O(5) quantum rotors on the anisotropic triangular lattice

Each site of the infinite anisotropic triangular lattice (parallel chains, joined by zigzag bonds) has a unit vector n with 5 components, whose squared angular momentum L² has levels l(l + 3). A site has 2 chain bonds and 4 zigzag bonds.
H = ½ Σ L_i² − Σ_chain n_i·n_j − 3 Σ_zigzag n_i·n_j.
Bound the ground-state energy per site, e.

Bounds are rounded outwards (lower ones down, upper ones up). Gaps come from the printed bounds.

Write the coupling as −7n·γn, where the matrix γ has 1/14 on chain bonds and 3/14 on zigzag bonds. Then −1 ≤ γ ≤ 1, and dropping L² gives e ≥ −7. Next give each bond the share |γ_ij| of its ends' kinetic energy. Its ground state is rotation invariant, and there it is |γ_ij| times the pendulum L² − 14 cos θ, with cos θ = n_i·n_j, which is tridiagonal on the zonal harmonics C_l, since cos θ C_l = ((l + 3)C_(l+1) + l C_(l−1))/(2l + 3). Its off-diagonal entries are negative, so putting any positive numbers in place of the C_l bounds it by the least ratio of a row's value to its C_l. Successive ratios C_l/C_(l−1) = 0.421, 0.29, 0.209, 0.157, 0.145, 1, 1, … give at least −5.901. The shares add up to ½ per site, so e ≥ −2.951.

Completing a square gives L_i² ≥ div F_i − F_i² for any tangent field F_i. For a matrix B = b(γ), let F_i be the part of (Bn)_i tangent to the sphere, and s = n_i·(Bn)_i. Then L_i² ≥ 4(B_ii − s) + s² − (Bn)_i², and s² − 4s ≥ −4. What is left of H is a quadratic form in unit vectors, which its extreme eigenvalue bounds, so
e ≥ 2 tr b − 2 − ½ max(b² + 14γ),
with the trace taken per site and the maximum over −1 ≤ γ ≤ 1. Closed walks, with steps u = 1/14 and v = 3/14, give tr γ² = 2u² + 4v² = 19/98, tr γ³ = 12uv² = 27/686, tr γ⁴ = 6u⁴ + 48u²v² + 36v⁴ ≈ 0.0873, tr γ⁵ = 120u³v² + 240uv⁴ ≈ 0.0382 and tr γ⁶ = 20u⁶ + 360u⁴v² + 1260u²v⁴ + 400v⁶ ≈ 0.0527, while tr γ = 0.
b = 3.33 − 2.1γ has tr b = 3.33 and b² + 14γ = 11.0889 + 0.014γ + 4.41γ² ≤ 15.513, so e ≥ −3.097.
b = 3.75 − 2.13γ − 1.09γ² has tr b ≈ 3.53867 and b² + 14γ = 14.0625 − 1.975γ − 3.6381γ² + 4.6434γ³ + 1.1881γ⁴ ≤ 14.281, so e ≥ −2.064.
b = 3.76 − 1.91γ − 0.91γ² − 0.54γ³ has tr b ≈ 3.56232 and b² + 14γ = 14.1376 − 0.3632γ − 3.1951γ² − 0.5846γ³ + 2.8909γ⁴ + 0.9828γ⁵ + 0.2916γ⁶ ≤ 14.16, so e ≥ −1.956.
The spherical model's b = √(14 − 14γ) has tr b ≥ 3.6091 by Gauss quadrature, so e ≥ −1.782, which is the spin-wave energy less 2.

From above, independent rotors with |ψ|² = exp(κ cos θ) have ⟨cos θ⟩ = m(κ) = I_(5/2)(κ)/I_(3/2)(κ) and energy ½κm − 7m². At κ = 5.4, m = 0.6717 and e ≤ −1.344. If |ψ|² is the distribution of the directions of correlated Gaussian vectors, the bound is only −1.187.

The table collects the lower bounds, by the degree of b. Gaps to −1.344 are relative to the best trial state's |e|, 1.344.
method | e ≥ | gap | seconds
single bonds | −2.951 | 120% | –
degree 1 | −3.097 | 130% | 0.005
degree 2 | −2.064 | 54% | 0.009
degree 3 | −1.956 | 46% | 0.01
degree 5 | −1.839 | 37% | 0.02
degree 8 | −1.798 | 34% | 0.08
square root | −1.782 | 33% | 0.1
So −1.782 ≤ e ≤ −1.344. Second-order perturbation theory gives −(1 + 2 × 9)/20 ≈ −0.950, above a trial state. Spin waves give −7 + 2 × 3.609 ≈ 0.22, above a trial state.

With N components, the coupling scaled as N(N − 1), and the better lower bound's gap relative to the size of the upper bound:
N | factor | e ≥ (bonds) | e ≥ (square root) | e ≤ | state | gap
2 | 0.1 | −0.321 | −0.255 | −0.171 | product | 49%
3 | 0.3 | −0.918 | −0.624 | −0.451 | product | 38%
9 | 3.6 | −10.38 | −5.81 | −4.65 | Gaussian | 25%
16 | 12 | −34.14 | −18.36 | −16.22 | Gaussian | 13%
32 | 49.6 | −139.84 | −73.35 | −68.95 | Gaussian | 6.4%